Slicing a valley into transverse oscillators

A particle in two dimensions has H = −∇² + V with V = x⁴ + 4(y − x/2)² (ħ²/2m = 1). E₀ is its lowest energy. Bound E₀ from below by solving for y at fixed x, and from above by a trial state.

Bounds are rounded outwards (lower ones down, upper ones up). Gaps and percentages come from the rounded numbers as printed.

At fixed x the y oscillator has energy at least 2. So E₀ is at least the lowest level of a particle on the line, for which now V = x⁴ + 2. Its ground state is even, so work on x > 0. For real W(x), integrating ‖ψ′ + Wψ‖² by parts gives H = A†A + U, with A = d/dx + W and U = V + W′ − W² (W(0) = 0 leaves no boundary term). As A†A ≥ 0, E₀ ≥ inf U, and a number lies under U if the difference can be written with no negative term.

With W = ax, U = x⁴ − a²x² + a + 2, and inf U is largest near a = 1.00. For W = x,
  W′ = 1 and W² = x²
  U = x⁴ − x² + 3
  U − 11/4 = x⁴ − x² + 1/4 = (x² − 1/2)² ≥ 0
so E₀ ≥ 11/4 = 2.75.

With W = bx² + ax, U = (1 − b²)x⁴ − 2abx³ − a²x² + 2bx + a + 2, and inf U is largest near a = 0.945 and b = 0.353. For W = 5x²/12 + 11x/12,
  W′ = 5x/6 + 11/12 and W² = 25x⁴/144 + 55x³/72 + 121x²/144
  U = 119x⁴/144 − 55x³/72 − 121x²/144 + 5x/6 + 35/12
  U − 35/12 = 119x⁴/144 − 55x³/72 − 121x²/144 + 5x/6 = x(x − 1)²(119x/144 + 5/6) + x³/18 ≥ 0
so E₀ ≥ 35/12 > 2.91.

Upper bound, in the plane. Under ψ², let x and y − κx/2 be independent Gaussians with variances α and β, and means 0. The Gaussian has ⟨H⟩ = 1/(4α) + 1/(4β) + κ²/(16β) + 3α² + 4β + α(1 − κ)², and α = 1/3, β = 1/4 and κ = 1/2 give E₀ ≤ 3/4 + 1 + 1/16 + 1/3 + 1 + 1/12 = 155/48 < 3.23.

So 2.91 ≤ E₀ ≤ 3.23, a gap of 10% of the zero-point energy. Numerically (uncertified) E₀ ≈ 3.205. On the same scale the lower bounds 2.75 and 2.91 miss it by 14% and 9.2%, and the upper by 0.78%. The problem on the line has its level near 3.060, so slicing causes 49% of the best lower bound's miss.